Testing a 2-RDM bound against second-order perturbation theory: 8 electrons in 7 orbitals of the molecule [OH][GeH2][OH] with its Ge–O3 bond stretched to 3.40 Å

The molecule GeH₄O₂ (SMILES [OH][GeH2][OH], with its heavy atoms numbered from the left), with its Ge–O3 bond stretched from 1.72 to 3.40 Å. Bond lengths in Å: Ge–H6 1.50; O3–H7 0.96. We keep 8 electrons in 7 localized RHF/def2-SVP orbitals, and freeze the other 44. Filled in the mean field: 1 = σ(O3–H7), 2 = σ(Ge–H6), 3 = p(O3), 4 = σ(Ge–O3). Empty: 5 = σ*(Ge–O3), 6 = σ*(Ge–H6), 7 = σ*(O3–H7).

H = Σ h_pq E_pq + ½ Σ (pq|rs)(E_pq E_rs − δ_qr E_ps), where E_pq = a_p†a_q + b_p†b_q, and a and b annihilate up and down electrons. Our bounds are for this finite model, defined by these rounded integrals, with h_pq = h_qp, (pq|rs) = (qp|rs) = (rs|pq) and all others zero. Repulsion integrals under 8 were replaced by their mean field. All energies are in millihartree.
h11 = −4157, h22 = −2105, h33 = −3695, h44 = −3179, h55 = −2122, h66 = −1496, h77 = −2793, h14 = −116, h15 = −28, h17 = −629, h23 = −1, h24 = −8, h25 = −81, h26 = −13, h36 = 31, h45 = 754, h46 = 180, h47 = −22, h56 = −251, h57 = 32, h67 = 4
(11|11) = 850, (11|22) = 127, (11|33) = 645, (11|44) = 500, (11|55) = 276, (11|66) = 141, (11|77) = 709, (22|22) = 573, (22|33) = 135, (22|44) = 181, (22|55) = 275, (22|66) = 489, (22|77) = 123, (33|33) = 762, (33|44) = 535, (33|55) = 296, (33|66) = 150, (33|77) = 560, (44|44) = 496, (44|55) = 320, (44|66) = 195, (44|77) = 440, (55|55) = 337, (55|66) = 280, (55|77) = 252, (66|66) = 460, (66|77) = 136, (77|77) = 665
(13|13) = 60, (14|14) = 40, (15|15) = 14, (17|17) = 178, (25|25) = 19, (26|26) = 114, (34|34) = 28, (35|35) = 9, (37|37) = 27, (45|45) = 121, (46|46) = 15, (47|47) = 18, (56|56) = 24
(11|14) = 13, (11|15) = 11, (11|17) = 96, (11|25) = 11, (11|26) = 11, (11|36) = −10, (11|45) = −184, (11|46) = −51, (11|47) = 15, (11|56) = 37, (22|17) = 8, (22|24) = −16, (22|26) = −72, (22|45) = 59, (22|46) = 43, (22|56) = −16, (33|14) = 12, (33|15) = 9, (33|17) = 168, (33|25) = 13, (33|26) = 12, (33|36) = −12, (33|45) = −199, (33|46) = −54, (33|56) = 41, (44|14) = 21, (44|17) = 116, (44|24) = 8, (44|25) = 16, (44|26) = 20, (44|45) = −136, (44|46) = −38, (44|56) = 36, (55|17) = 51, (55|24) = 8, (55|25) = 8, (55|26) = 36, (55|56) = 12, (66|17) = 10, (66|24) = −10, (66|26) = −66, (66|45) = 56, (66|46) = 38, (66|56) = −10, (77|14) = 8, (77|15) = 9, (77|17) = 34, (77|25) = 10, (77|26) = 10, (77|36) = −8, (77|45) = −154, (77|46) = −43, (77|47) = 12, (77|56) = 32
(13|37) = 31, (14|15) = −23, (14|17) = 8, (14|47) = 20, (14|57) = −14, (15|47) = −12, (15|57) = 8, (17|45) = −64, (17|46) = −16, (17|56) = 11, (24|25) = 8, (24|26) = 17, (24|56) = 8, (25|56) = 16, (26|45) = 13, (26|56) = 13, (34|35) = −16, (45|46) = 32, (45|56) = −13, (47|57) = −11

To see why a bound on the energy E of the lowest singlet is loose, we weaken the correlation. Let F = Σ ε_p n_p, where ε is the diagonal of the Fock matrix, and replace H by F + λ(H − F). Does the bound get the energy right to second order in λ, and which conditions make it do so? The variational 2-RDM (two-electron reduced density matrix) lower bound, or bootstrap, is a semidefinite program. Its unknowns are the one- and two-body moments (expectation values), and it minimizes ⟨H⟩ under conditions that the true state meets. The moments that it finds, the minimizer, need not be those of any state. They can be taken real, and averaged over spin rotations. We start with the sum rules ⟨N⟩ = 8, ⟨E_pq N⟩ = 8⟨E_pq⟩ and ⟨S²⟩ = 0, and with ⟨O†O⟩ ≥ 0 for every O that removes two electrons (the P condition), adds two (Q) or moves one (G). At each step we try further conditions, shortlist them by their results, and from that list keep the cheapest that gains at least half as much as the best, as λ → 0 when we aim at weak coupling and otherwise at λ = 1. But if we aim at weak coupling and some get the second order right, we keep the cheapest of those.

For orbital 1, say, α1 = a1†a1, β1 = b1†b1, α1′ = 1 − α1, n1 = E11, m1 = 2 − n1, S1 is its spin, and s1 and d1 project on single and double occupation. A configuration lists the number of electrons in each orbital. The upper bound comes from a trial state, here the lowest singlet eigenvector, at −15432.006. Its main configurations, with their weights rounded down, are 2222000 84.4%, 2220200 8.1%, 2221100 3.6%, 2220110 1.2%, 2022020 0.67%, 0222002 0.55%. Numbers are computed in floating point unless they are called proved. Proved bounds are rounded outwards. Unproved energies and gains can be off by 1 in their last digit, as we round them so that they add up. Working uses the printed numbers, an expectation value given without working uses the unrounded moments, and a 0 may be a small number rounded.

The ε_p = h_pp + Σ_i [2(pp|ii) − (pi|pi)], summed over filled i, are −863, −646, −391, −319, 49, 325 and 648. The mean-field determinant has ⟨H⟩ = −15355.
Second-order perturbation theory lowers the energy by λ² times the sum over excitations of a squared matrix element divided by the rise in F. That is 121²/736 ≈ 19.89 for 44→55, 178²/3022 ≈ 10.48 for 11→77, 4(12² − (−12)·(−64) + 64²)/1879 ≈ 7.39 for 14→57, 114²/1942 ≈ 6.69 for 22→66, 2·32²/1012 ≈ 2.02 for 44→56, 4·13²/1339 ≈ 0.50 for 24→56, 4·16²/2155 ≈ 0.48 for 14→67, 27²/2078 ≈ 0.35 for 33→77 and 0.82 for the rest, which add up to 48.62.

At λ = 1, ½ and ¼, the lowest singlet's energy less the determinant's, divided by λ², is −77.006, −57.366 and −52.221. The gaps that P, Q and G leave, divided by λ², are 4.958, 2.440 and 1.606. Their limit as λ → 0 comes from another semidefinite program, for the first- and second-order changes in the moments, and is 1.267. It isn't zero, so P, Q and G get even the second-order energy wrong.

Step 1. We aim at weak coupling, and look at λ = ¼, with the lowest eigenvector there as the trial state. We show a few of the moments, rounded, in units of 10⁻⁵. We mostly pick ones that differ a lot from the trial state's, or that a test below depends on.
moment | meaning | trial state | minimizer
d7 | σ*(O3–H7) doubly occupied | 27 | 31
m2m4 | holes in σ(Ge–H6) times holes in σ(Ge–O3) | 3 | 88
m2n5 | holes in σ(Ge–H6) times electrons in σ*(Ge–O3) | 7 | 89
m2n6 | holes in σ(Ge–H6) times electrons in σ*(Ge–H6) | 106 | 114
m2n7 | holes in σ(Ge–H6) times electrons in σ*(O3–H7) | 0 | 82
S4·S7 | spin correlation of σ(Ge–O3) and σ*(O3–H7) | 4 | 11
E71² | a pair from σ(O3–H7) to σ*(O3–H7) | −3161 | −3340
Against the trial state, the minimizer changes the terms of H that move no electrons by +0.098. Among the others, it saves most on moving a pair from σ(O3–H7) to σ*(O3–H7) (−0.079), then a pair from σ(Ge–O3) to σ*(Ge–O3) (−0.034).
With K = n5 + n6 + n7 electrons excited, ⟨K(K − 1)⟩/⟨K⟩ would be 1 for double excitations alone. It is 1.00 in the trial state and 1.57 in the minimizer, whose excitations come in larger bunches.

To leading order, a double excitation's probability is the square of its amplitude, the moment that moves two electrons from given filled to given empty spin orbitals. So the sum of those squares, divided by half the number of excited electrons, should be at most 1 to that order. It is 0.990 in the trial state and 1.012 in the minimizer, which gets more amplitude than it pays for in excited electrons.

To find the numbered tests, we scan thousands of simple inequalities at the minimizer, and pick a few that it breaks, favouring short ones with a large estimated gain.

(1) W = 5 S1·S7 − 3 S4·S7 vanishes unless σ*(O3–H7) has an unpaired electron. If only orbital 1 has one too, W ≥ −15/4, and if only 4 has, W ≥ −¾. If both have, W is ½ in the quartet and −4 or 3 in the doublets. So W ≥ −4 s7.
⟨4 s7 + 5 S1·S7 − 3 S4·S7⟩ = 4(21) + 5(−17) − 3(11) = −34, which is impossible. The trial state gives 0.5.

(2) X = α5 + α6 − α2′ takes integer values, so X(X − 1) ≥ 0.
⟨½X(X − 1)⟩ = ⟨α2′ − α2′α5 − α2′α6 + α5α6⟩ = 29 − 23 − 29 + 12 = −11, which is impossible. The trial state gives 0.

Erdahl's T1 condition is ⟨O†O + OO†⟩ ≥ 0 for any sum O of products of three annihilators. The three-body terms cancel. T2 is like T1, but for products of a creator followed by two annihilators. T2′ extends T2 by letting each of its two squares add its own single annihilators, on any of the same orbitals, to O. Braces limit O to some orbitals. Three sets in braces give the orbitals for each of O's three factors. Doublet or quartet limits O to that spin. We can ask that a few orbitals have a positive reduced density matrix, with only the electron numbers and spins that the other orbitals can complete. Its higher moments are new unknowns, shared with any other condition on those orbitals.
A condition's cost is its number of Lagrange multipliers: one for an equation or inequality, and r(r + 1)/2 for each spin block with r rows, which makes 3724 for P, Q and G.
Several candidates are chosen in advance, with each factor on all the filled or all the empty orbitals. They include two blocks of T2′ that we already expect, together, to get the second order right. To search for good orbitals for another condition, we estimate the gains of many choices at the λ that we look at, solve with up to three of the most promising, and list the best at that λ. Other candidates may just take the orbitals of a numbered test. In all we solve with 21 conditions, and list 13.
condition | cost | gap/λ² at 1 | at ½ | at ¼ | as λ → 0
(2) for every choice of orbitals | 35 | 2.999 | 1.626 | 1.353 | 1.262
density matrix of {1,4,7} | 105 | 2.535 | 1.350 | 1.069 | 0.973
T1 on {2,4,5,6} | 220 | 2.474 | 1.321 | 1.062 | 0.978
T2 on {1,5,7}†{1,4}{1,7} | 276 | 2.802 | 1.336 | 1.023 | 0.985
T2′ on {1,5,7}†{4,7}{1,4,7} | 573 | 2.648 | 1.294 | 0.978 | 0.877
quartet T1 | 630 | 2.901 | 1.599 | 1.337 | 1.248
T1 on {1,2,3,4}{5,6,7}{5,6,7} | 744 | 2.759 | 1.277 | 0.984 | 0.893
T2 on {1,2,3,4}†{5,6,7}{5,6,7} | 744 | 4.958 | 2.440 | 1.606 | 1.267
T1 on {4,5}{1,2,4}{2,5,6,7} | 808 | 2.367 | 1.207 | 0.972 | 0.909
T1 on {1,2,3,4}{1,2,3,4}{5,6,7} | 1347 | 2.759 | 1.246 | 0.889 | 0.756
T2′ on {1,2,3,4}†{5,6,7}{5,6,7} | 1353 | 4.919 | 2.209 | 1.205 | 0.793
T2′ on {5,6,7}†{1,2,3,4}{1,2,3,4} | 2124 | 4.931 | 2.162 | 1.034 | 0.277
T2′ on {1,2,3,4}†{5,6,7}{5,6,7} plus T2′ on {5,6,7}†{1,2,3,4}{1,2,3,4} | 3477 | 4.901 | 2.084 | 0.904 | 0.000
The cheapest that gets the second order right, to these digits, is T2′ on {1,2,3,4}†{5,6,7}{5,6,7} plus T2′ on {5,6,7}†{1,2,3,4}{1,2,3,4}. We keep T2′ on {1,2,3,4}†{5,6,7}{5,6,7} plus T2′ on {5,6,7}†{1,2,3,4}{1,2,3,4}.

Step 2. We aim at full strength, and look at λ = 1. The unit is now 10⁻⁴.
moment | meaning | trial state | minimizer
m2m4 | holes in σ(Ge–H6) times holes in σ(Ge–O3) | 42 | 313
m2n5 | holes in σ(Ge–H6) times electrons in σ*(Ge–O3) | 47 | 309
m4n7 | holes in σ(Ge–O3) times electrons in σ*(O3–H7) | 84 | 349
n5n7 | electrons in σ*(Ge–O3) times electrons in σ*(O3–H7) | 73 | 338
E71² | a pair from σ(O3–H7) to σ*(O3–H7) | −1587 | −1758
Against the trial state, the minimizer changes the terms of H that move no electrons by −1.65. Among the others, it saves most on moving a pair from σ(O3–H7) to σ*(O3–H7) (−3.04), then two electrons from σ(O3–H7) and σ(Ge–O3) to σ*(Ge–O3) and σ*(O3–H7) (−1.52), then a pair from σ(Ge–H6) to σ*(Ge–H6) (−1.39).
⟨K(K − 1)⟩/⟨K⟩ is 1.19, against 0.90 in the trial state.

(3) This tests a diagonal element of T2 on σ(O3–H7), σ*(Ge–O3) and σ*(O3–H7), with u = b5†a1a7, writing (u,v) for ⟨u†v + vu†⟩.
(u,u) = ⟨α1β5′α7 + α1′β5α7′⟩ = ⟨α7 + α1′β5 − α1′α7 − β5α7⟩ = 115 + 25 − 102 − 94 = −56, which is impossible. The trial state gives 9.9.

(4) X = α1′ + α4′ − α7 takes integer values, so X(X − 1) ≥ 0.
⟨½X(X − 1)⟩ = ⟨α7 + α1′α4′ − α1′α7 − α4′α7⟩ = 115 + 9 − 102 − 81 = −59, which is impossible. The trial state gives 2.1.

We solve with 11 conditions, and list 7.
condition | cost | gap/λ² at 1 | at ½ | at ¼ | as λ → 0
(4) alone | 1 | 3.004 | 1.183 | 0.511 | 0.000
T2 on {5}†{1}{7} | 4 | 3.552 | 1.180 | 0.498 | 0.000
T2′ on {1,5,7} | 606 | 2.972 | 1.015 | 0.435 | 0.000
T1 on {1,2,3,4}{5,6,7}{5,6,7} | 744 | 2.545 | 0.869 | 0.386 | 0.000
T1 on {1,3,4,5,7} | 875 | 2.217 | 0.855 | 0.388 | 0.000
quartet T2 on {4,5,6}†{1,4,5,6,7}{2,4,5,6,7} | 1035 | 2.386 | 0.820 | 0.372 | 0.000
T2 on {5,6,7}†{1,2,3,4}{5,6,7} | 3294 | 2.590 | 0.783 | 0.329 | 0.000
We keep (4) alone.

Step 3. We aim at full strength, and look at λ = 1.
moment | meaning | trial state | minimizer
m2n5 | holes in σ(Ge–H6) times electrons in σ*(Ge–O3) | 47 | 171
m2n7 | holes in σ(Ge–H6) times electrons in σ*(O3–H7) | 3 | 128
n6n7 | electrons in σ*(Ge–H6) times electrons in σ*(O3–H7) | 8 | 154
S4·S7 | spin correlation of σ(Ge–O3) and σ*(O3–H7) | 8 | 28
E51E74 | electrons from σ(O3–H7) to σ*(Ge–O3) and from σ(Ge–O3) to σ*(O3–H7) | −14 | 117
Against the trial state, the minimizer changes the terms of H that move no electrons by +3.06. Among the others, it saves most on moving two electrons from σ(O3–H7) and σ(Ge–O3) to σ*(Ge–O3) and σ*(O3–H7) (−1.92), then a pair from σ(O3–H7) to σ*(O3–H7) (−1.06), then a pair from p(O3) to σ*(O3–H7) (−0.99).
⟨K(K − 1)⟩/⟨K⟩ is 1.14, against 0.90 in the trial state.

(5) The spin of σ(Ge–O3) can couple to σ*(O3–H7) only while that holds one electron, and S4·S7 is −¾ in a singlet and ¼ in a triplet. So S4·S7 ≤ ¼ s7.
⟨¼ s7 − S4·S7⟩ = ¼(52) − 28 = −15, which is impossible. The trial state gives 3.4. Mixing in 15/18.4 ≈ 82% of the trial state would repair it, so alone it can close at most that much of the gap.

(6) X = β5 + β6 − α2′ takes integer values, so X(X − 1) ≥ 0.
⟨½X(X − 1)⟩ = ⟨α2′ − α2′β5 − α2′β6 + β5β6⟩ = 92 − 47 − 86 + 26 = −15, which is impossible. The trial state gives 2.1.

We solve with 12 conditions, and list 7.
condition | cost | gap/λ² at 1 | at ½ | at ¼ | as λ → 0
(5) alone | 1 | 2.887 | 1.163 | 0.511 | 0.000
(6) alone | 1 | 2.899 | 1.146 | 0.501 | 0.000
T1 on {2,3,4,5,6} | 875 | 2.078 | 0.804 | 0.351 | 0.000
density matrix of {1,4,5,7} | 902 | 1.671 | 0.553 | 0.221 | 0.000
T2 on {1,5,6,7}†{1,4,5,7}{1,4,5,7} | 2380 | 1.949 | 0.615 | 0.255 | 0.000
T2 on {5,6,7}†{1,2,3,4}{5,6,7} | 3294 | 2.495 | 0.778 | 0.329 | 0.000
T2 on {1,2,3,4}†{1,2,3,4}{5,6,7} | 5832 | 2.367 | 0.753 | 0.310 | 0.000
We keep T1 on {2,3,4,5,6}.

Step 4. We aim at full strength, and look at λ = 1.
moment | meaning | trial state | minimizer
m1m2 | holes in σ(O3–H7) times holes in σ(Ge–H6) | 3 | 186
m1n7 | holes in σ(O3–H7) times electrons in σ*(O3–H7) | 301 | 338
m2n7 | holes in σ(Ge–H6) times electrons in σ*(O3–H7) | 3 | 188
n5n7 | electrons in σ*(Ge–O3) times electrons in σ*(O3–H7) | 73 | 151
E51E74 | electrons from σ(O3–H7) to σ*(Ge–O3) and from σ(Ge–O3) to σ*(O3–H7) | −14 | 110
Against the trial state, the minimizer changes the terms of H that move no electrons by +3.68. Among the others, it saves most on moving two electrons from σ(O3–H7) and σ(Ge–O3) to σ*(Ge–O3) and σ*(O3–H7) (−1.71), then an electron from σ(O3–H7) to σ*(O3–H7) (−1.42), then a pair from σ(O3–H7) to σ*(O3–H7) (−0.74).
⟨K(K − 1)⟩/⟨K⟩ is 1.10, against 0.90 in the trial state.

(7) This tests the amplitude for moving two electrons from σ(Ge–O3) and σ*(Ge–O3) to σ(O3–H7) and σ*(O3–H7) with the T2 operators u = b5†a1a7, v = b1†a1a4 and w = b4†a4a7.
(u,u) = ⟨α1β5′α7 + α1′β5α7′⟩ = ⟨α7 + α1′β5 − α1′α7 − β5α7⟩ = 100 + 44 − 95 − 45 = 4
(v,v) = ⟨α1β1′α4 + α1′β1α4′⟩ = ⟨β1′ − α1′β1′ + α1′α4′ − β1′α4′⟩ = 106 − 73 + 26 − 44 = 15
(w,w) = ⟨α4β4′α7 + α4′β4α7′⟩ = ⟨α4′ − α4′β4′ − α4′α7 + β4′α7⟩ = 1200 − 976 − 31 + 42 = 235
(u,v) = ⟨−a7†b1†b5a4⟩ = −15
(u,w) = ⟨−a4†b5†b4a1⟩ = 34
(v,w) = ⟨a7†b1†b4a1⟩ = 13
For O = 5u + 3v − w, (O,O) = 25(4) + 9(15) + 235 + 30(−15) − 10(34) − 6(13) = −398, which is impossible. The trial state gives 110.

We solve with 9 conditions, and list 6.
condition | cost | gap/λ² at 1 | at ½ | at ¼ | as λ → 0
T1 on {1,2,3,4}{1,2,3,4}{5,6,7} | 1347 | 1.884 | 0.644 | 0.286 | 0.000
T2 on {1,4,5,6,7}†{1,7}{4,5,7} | 1865 | 1.162 | 0.317 | 0.135 | 0.000
T2 on {1,4,5,7} | 2380 | 1.165 | 0.403 | 0.186 | 0.000
doublet T1 on {1,2,4,5,6,7} | 2485 | 1.515 | 0.441 | 0.201 | 0.000
T1 on {1,3,4,5,6,7} | 2695 | 1.290 | 0.446 | 0.210 | 0.000
T2 on {5,6,7}†{1,2,3,4}{5,6,7} | 3294 | 1.777 | 0.514 | 0.221 | 0.000
We keep T2 on {1,4,5,6,7}†{1,7}{4,5,7}.

At λ = 1 the gap is now 1.162, and the error in the second-order energy has gone from 1.267 to 0.000. Leaving out each addition in turn would lose 0.011, 0.000, 0.743 and 0.916 at λ = 1. For comparison, P, Q and G would leave 1.135 with all of T1 at a cost of 6958, or 0.077 with all of T2′ at a cost of 74781.

For the conditions that we kept, the Lagrange multipliers write H as a constant plus terms with nonnegative expectation values (a sum-of-squares certificate, too long to print). Rounding them and the trial state, checking in exact arithmetic and rounding the result outwards proves −15433.169 ≤ E ≤ −15432.005.
Evaluating the certificate in the trial state shows where the remaining gap is, rounded so as to add up: 0.084 in P, 0.194 in Q, 0.476 in G, 0.021 in T2′ on {1,2,3,4}†{5,6,7}{5,6,7} plus T2′ on {5,6,7}†{1,2,3,4}{1,2,3,4}, 0.101 in T1 on {2,3,4,5,6} and 0.286 in T2 on {1,4,5,6,7}†{1,7}{4,5,7}. The other condition has under 0.001.